Alignment of CSe₂ in 5 GW/cm²

Treat CSe₂ as a rigid linear rotor with B = 1.098 GHz. A nonresonant laser of 5 GW/cm², polarized linearly, acts on its polarizability anisotropy of 11 Å³ (B3LYP/def2-TZVPPD). The coupling is 0.3163 GHz per Å³·GW/cm². In units of B, rounded, with constants dropped and nuclear spin ignored,

H = J² − 15.8 cos²θ,

where θ is the angle between axis and field. The angular momentum J has projection M = 2 on the field. Bound the lowest energy E in this sector, and its ⟨cos²θ⟩. All claims are about this model, not about experiment.

Bounds, including derived ones and the tabulated min U and max U, are rounded outwards (lower ones down, upper ones up). Slacks come from the printed numbers.

Put c = cos θ and write the state's θ dependence as (1 − c²)f(c). Then H takes f to −(1 − c²)f″ + 6cf′ + (6 − 15.8c²)f. Dropping the derivatives gives E ≥ −9.80, from c = −1. The field-free state f = 1 has ⟨c⟩ = 0 and ⟨c²⟩ = 1/7, so E ≤ 3.7429.

For f = exp(∫W dc) the local energy is

U = 6 − 15.8c² + 6cW − (1 − c²)(W′ + W²),

and Barta's inequalities put E between its least and greatest values on [−1, 1]. The least is concave in W, so finding a good polynomial W is a convex problem.

W = 2.7c gives U = 3.3 − 4.19c² + 7.29c⁴, with minima 2.698 at c = ±0.54.

W = 2.847c − 0.716c³ gives U ≈ 3.153 − 1.82841c² + 5.73831c⁴ − 4.58956c⁶ + 0.51266c⁸, with minima 2.9806 at c = ±0.46 and 2.9860 at c = ±1.

W = 2.9182c − 1.186c³ + 0.475c⁵ gives U ≈ 3.0818 − 0.330491c² + 2.388862c⁴ − 5.875856c⁶ + 5.305586c⁸ − 1.352325c¹⁰ + 0.225625c¹², with minima 3.06726 at c = ±0.32 and 3.06728 at c = ±0.77.

In the table, Ritz's upper bound uses a polynomial f of one degree more than W. Degree 25 gives E ≤ 3.07603375, which is 0.667 below the field-free state's energy. Slack is the distance from min U up to that bound, relative to 0.667. The moments are those of the dual optimum, an uncertified distribution on the lowest points of U.

degree of W | min U | slack | max U | Ritz | ⟨c²⟩ | time
1 | 2.69 | 58% | 6.4 | 3.099 | 0.303 | 40 ms
3 | 2.980 | 14% | 3.24 | 3.07620 | 0.263 | 60 ms
5 | 3.0672 | 1.3% | 3.45 | 3.07603413 | 0.244 | 100 ms
7 | 3.0739 | 0.32% | 3.092 | 3.07603375 | 0.242 | 100 ms
9 | 3.07582 | 0.032% | 3.107 | 3.07603375 | 0.241 | 200 ms
11 | 3.075987 | 0.0070% | 3.07702 | 3.07603375 | 0.241 | 300 ms

The state of degree 25 has ⟨c²⟩ = 0.241. Altogether 3.075987 ≤ E ≤ 3.07603375, or about 3.377 GHz for CSe₂. Ritz's bound is at least as close as Barta's in every row.

E is concave in the coupling x = 15.8 of cos²θ, with slope −⟨cos²θ⟩. Lower bounds on either side (each from its own W), with the Ritz bound at x (rounded up), therefore enclose the slope. W of degree 1 gives E ≥ 5 at x = 5.8 and E ≥ −1 at 25.8, so (5 − 3.1)/10 ≤ ⟨cos²θ⟩ ≤ (3.1 + 1)/10, or 0.19 ≤ ⟨cos²θ⟩ ≤ 0.41. W of degree 3 gives E ≥ 3.71 at x = 12.8 and E ≥ 2.13 at 18.8, so (3.71 − 3.08)/3 ≤ ⟨cos²θ⟩ ≤ (3.08 − 2.13)/3, or 0.21 ≤ ⟨cos²θ⟩ ≤ 0.32. W of degree 11 gives E ≥ 3.10005 at x = 15.7 and E ≥ 3.05182 at 15.9, so (3.10005 − 3.07604)/0.1 ≤ ⟨cos²θ⟩ ≤ (3.07604 − 3.05182)/0.1, or 0.2401 ≤ ⟨cos²θ⟩ ≤ 0.2422.

Gaps and ratios use the printed bounds unless stated. Intermediate decimals and uncertified values are each rounded from full precision. The final lower bound is the table's at degree 11.